Free energy of the spin-½ compass–Heisenberg model on the triangular lattice at T = 10

The infinite triangular lattice has a site at each integer (x,y). Sites that differ by (1,0) share a bond of type 1, that differ by (0,1) share a bond of type 2, and those that differ by (1,−1) share a bond of type 3. Each site has Pauli matrices X, Y, Z, and H is the sum of −2 XᵢXⱼ + YᵢYⱼ + ZᵢZⱼ over bonds of type 1, XᵢXⱼ − 2 YᵢYⱼ + ZᵢZⱼ over bonds of type 2 and XᵢXⱼ + YᵢYⱼ − 2 ZᵢZⱼ over bonds of type 3. Bound f = −T ln tr e^(−H/T) per site.

Bounds are rounded outwards (lower ones down, upper ones up). Gaps and their scale Δ come from the printed numbers, and Δ is rounded up.

Cover the lattice with copies of a tile of N sites. The product of their Gibbs states gives Nf ≤ −T ln tr e^(−H_tile/T) + ⟨cut bonds⟩ (Gibbs–Bogoliubov). For a lower bound, put bonds related by H's symmetries in one class, and divide each coupling in the tile by the share of its class that the tiles keep. H is then the mean of that tiling's symmetric images, and as f is concave in H, Nf is at least the scaled tile's free energy.

The tile 1 = (0,−1), 2 = (0,0), repeated by (1,0) and (0,2), has these levels.
even number of ↓: on ↑↑, ↓↓, [1, 3; 3, 1] gives −2, 4
odd number of ↓: on ↑↓, ↓↑, [−1, −1; −1, −1] gives −2, 0
The trace is 2e^(1/5) + 1 + e^(−2/5) ≈ 4.11313, and the cut bonds average zero, so f ≤ −7.0709. Scaling 1–2 by 6 makes the trace 2e^(6/5) + 1 + e^(−12/5) ≈ 7.731, so f ≥ −10.2262.

The tile 1 = (0,0), 2 = (1,0), 3 = (0,1), repeated by (3,0) and (1,1), has these levels.
even number of ↓: on ↑↑↑, ↑↓↓, ↓↑↓, ↓↓↑, [0, 0, 3, −3; 0, −4, −1, −1; 3, −1, 2, 2; −3, −1, 2, 2] gives −3√2 (×2), 3√2 (×2)
odd number of ↓: on ↑↑↓, ↑↓↑, ↓↑↑, ↓↓↓, [2, 2, −1, −3; 2, 2, −1, 3; −1, −1, −4, 0; −3, 3, 0, 0] gives −3√2 (×2), 3√2 (×2)
The trace is 4e^(0.424264) + 4e^(−0.42426) ≈ 8.7309, so f ≤ −7.2228. Scaling 1–2, 1–3, 2–3 by 3 makes the trace 4e^(1.272792) + 4e^(−1.27279) ≈ 15.40343, so f ≥ −9.1154.

The tile 1 = (0,−1), 2 = (1,−1), 3 = (−1,0), 4 = (0,0), repeated by (2,0) and (0,2), has these levels.
even number of ↓: 1 − √73, −1 − √37, −1 − √33, 1 − √13, 1 + √13, −1 + √33, −1 + √37, 1 + √73
odd number of ↓: −1 − √37, −6, 1 − √13, 0, 2, 4, 1 + √13, −1 + √37
The trace is e^(0.75) + 2e^(0.71) + e^(0.67) + e^(3/5) + 2e^(0.26) + … ≈ 18.529, so f ≤ −7.2983. Scaling 1–2, 1–3, 1–4, 2–4, 3–4 by 12/5 makes the trace e^(1.81) + 2e^(1.70) + e^(1.62) + e^(1.44) + 2e^(0.63) + … ≈ 33.74, so f ≥ −8.7968.

These are the bounds from the most compact tiles found, with times that leave out that search.
N | bonds kept | f ≥ | f ≤ | time
2 | 1 of 6 | −10.2262 | −7.0709 | 0.01 s
3 | 3 of 9 | −9.1154 | −7.2228 | 0.01 s
4 | 5 of 12 | −8.7968 | −7.2983 | 0.01 s
5 | 7 of 15 | −8.6410 | −7.3431 | 0.01 s
6 | 9 of 18 | −8.5513 | −7.3730 | 0.02 s
7 | 12 of 21 | −8.3917 | −7.4389 | 0.03 s
8 | 14 of 24 | −8.3650 | −7.4491 | 0.03 s
9 | 16 of 27 | −8.3448 | −7.4570 | 0.1 s
10 | 19 of 30 | −8.2721 | −7.4947 | 0.5 s

Now order the sites by y, then x. Give each a shield, a few earlier sites, and let h be its bonds to earlier sites. By strong subadditivity, f is at least the mean over sites of ⟨h⟩ − T[S(site and shield) − S(shield)]. Each term alone is at least −T ln λmax(R), where R is e^(−h/T) traced over the site.
(0,0) has the earlier neighbours (−1,0), (1,−1), (0,−1), and R has eigenvalues 2.074 (×4), 2.270 (×4). Its shield then grows by (2,−1), (3,−1), (−2,0).
So −10 ln(2.270) gives f ≥ −8.20. The Markov entropy decomposition instead minimizes that mean over density matrices that agree wherever their images under H's symmetries overlap, with shields grown to k sites. Its gap to the best tiling's f ≤ −7.4947 is given relative to Δ = 0.921, the most that the best lower bound lets f lie below −T ln 2.
k | unknown averages | f ≥ | gap/Δ | time
3 | 12 | −7.9801 | 53% | 0.05 s
4 | 95 | −7.8696 | 41% | 0.2 s
5 | 454 | −7.8583 | 39% | 2 s
6 | 1570 | −7.8517 | 39% | 110 s

These are some uncertified averages in the density matrices that attain those bounds, with a dash where none of them holds the sites.
average | k = 3 | k = 4 | k = 6
⟨XX⟩ on (0,0), (1,0) | 0.196 | 0.195 | 0.191
⟨YY⟩ on (0,0), (1,0) | −0.149 | −0.119 | −0.112
⟨XX⟩ on (0,0), (2,−1) | −0.341 | −0.093 | −0.050
⟨XX⟩ on (−1,0), (2,−1) | – | −0.256 | −0.051
⟨XX⟩ on (0,−1), (2,−1) | – | 0.112 | 0.054

With translations as the only lattice symmetry, k = 4 gives −7.8734. For comparison, the high-temperature series −T ln 2 − 9T⁻¹ − 6T⁻² + (117/2)T⁻³ is no bound. It is set beside the bounds on f here.
T | k = 4 ≥ | tiles ≤ | series
40 | −27.955 | −27.869 | −27.954
20 | −14.326 | −14.149 | −14.321
10 | −7.870 | −7.494 | −7.833
5 | −5.274 | −4.493 | −5.038
5/2 | −4.538 | −3.325 | −2.549